A pentagon in the magnetic field B = 1.2

The vertices are (3, 0), (6, 4), (4, 6), (0, 3) and (0, 1). Bound the lowest eigenvalue λ₁ of the continuum (−i∇ − A)², with curl A = B and hard walls.

Bounds, including that on |A|, are rounded outwards (lower ones down, upper ones up). Percentages come from the printed bounds.

The flux is 1.2×20.5/2π = 3.92 quanta. Take A = B(0.1x − 0.5y + 1.1, 0.5x − 0.1y − 1.1).

corner | A/B | squared
(3, 0) | (1.4, 0.4) | 2.12
(6, 4) | (−0.3, 1.5) | 2.34
(4, 6) | (−1.5, 0.3) | 2.34
(0, 3) | (−0.4, −1.4) | 2.12
(0, 1) | (0.6, −1.2) | 1.8

So |A| ≤ 1.53B, and by the triangle inequality no √λₙ moves faster than 1.53 per unit of B. If the bound so carried for level n exceeds Ritz value n − 1, Lehmann–Goerisch restores tight lower bounds below n. Each step thus spends at least one level. At B = 0, where Lehmann–Goerisch starts the chain from Liu's bound on a higher level, 1.0434 ≤ λ₁ ≤ 1.0435. Each row carries one bound to the next field, checks it against the Ritz value below it, and encloses λ₁ there.

at the old B | new B | carried bound | Ritz | λ₁
λ₂₆ ≥ 18.96 | 0.01 | (√18.96 − 0.0153)² ≥ 18.82 | λ₂₅ ≤ 18.58 | 1.043 to 1.044
λ₂₄ ≥ 17.66 | 0.02 | (√17.66 − 0.0153)² ≥ 17.53 | λ₂₃ ≤ 17.14 | 1.043 to 1.044
λ₂₂ ≥ 16.58 | 0.04 | (√16.58 − 0.0306)² ≥ 16.33 | λ₂₁ ≤ 15.90 | 1.043 to 1.044
λ₂₀ ≥ 15.51 | 0.1 | (√15.51 − 0.0918)² ≥ 14.79 | λ₁₉ ≤ 14.47 | 1.046 to 1.047
λ₁₉ ≥ 14.33 | 0.11 | (√14.33 − 0.0153)² ≥ 14.21 | λ₁₈ ≤ 13.89 | 1.047 to 1.048
λ₁₈ ≥ 13.78 | 0.15 | (√13.78 − 0.0612)² ≥ 13.32 | λ₁₇ ≤ 13.11 | 1.050 to 1.051
λ₁₇ ≥ 12.98 | 0.18 | (√12.98 − 0.0459)² ≥ 12.65 | λ₁₆ ≤ 12.48 | 1.053 to 1.054
λ₁₆ ≥ 12.36 | 0.24 | (√12.36 − 0.0918)² ≥ 11.72 | λ₁₅ ≤ 11.61 | 1.060 to 1.061
λ₁₅ ≥ 11.54 | 0.27 | (√11.54 − 0.0459)² ≥ 11.23 | λ₁₄ ≤ 11.10 | 1.065 to 1.066
λ₁₄ ≥ 11.02 | 0.31 | (√11.02 − 0.0612)² ≥ 10.61 | λ₁₃ ≤ 10.52 | 1.072 to 1.073
λ₁₃ ≥ 10.46 | 0.4 | (√10.46 − 0.1377)² ≥ 9.588 | λ₁₂ ≤ 9.493 | 1.091 to 1.092
λ₁₂ ≥ 9.450 | 0.46 | (√9.450 − 0.0918)² ≥ 8.894 | λ₁₁ ≤ 8.820 | 1.106 to 1.107
λ₁₁ ≥ 8.781 | 0.48 | (√8.781 − 0.0306)² ≥ 8.600 | λ₁₀ ≤ 8.487 | 1.112 to 1.113
λ₁₀ ≥ 8.465 | 0.61 | (√8.465 − 0.1989)² ≥ 7.347 | λ₉ ≤ 7.250 | 1.154 to 1.155
λ₉ ≥ 7.242 | 0.66 | (√7.242 − 0.0765)² ≥ 6.836 | λ₈ ≤ 6.786 | 1.172 to 1.173
λ₈ ≥ 6.768 | 0.74 | (√6.768 − 0.1224)² ≥ 6.146 | λ₇ ≤ 6.085 | 1.205 to 1.206
λ₇ ≥ 6.066 | 0.85 | (√6.066 − 0.1683)² ≥ 5.265 | λ₆ ≤ 5.219 | 1.255 to 1.256
λ₆ ≥ 5.211 | 0.97 | (√5.211 − 0.1836)² ≥ 4.406 | λ₅ ≤ 4.323 | 1.316 to 1.317
λ₅ ≥ 4.321 | 1.02 | (√4.321 − 0.0765)² ≥ 4.008 | λ₄ ≤ 3.944 | 1.344 to 1.345
λ₄ ≥ 3.939 | 1.2 | (√3.939 − 0.2754)² ≥ 2.921 | λ₃ ≤ 2.733 | 1.45276 to 1.45278

After 20 steps with 566 quintic functions (5.2 s), 1.45276 ≤ λ₁ ≤ 1.45278, a width of 0.0049% of the magnetic shift, which is about 1.45278 − 1.0434 = 0.40938. Also 1.946 ≤ λ₂ ≤ 1.947 and 2.732 ≤ λ₃ ≤ 2.733. The Landau bound λ₁ ≥ B reaches 83% of λ₁, and the diamagnetic bound, which is the field-free 1.0434, reaches 72%. Uncertified, the field-free state has the position covariance C ≈ [0.772, 0.303; 0.303, 0.717], so its shift B² det C/tr C ≈ 0.447 in the best linear gauge is 1.09 times the true one.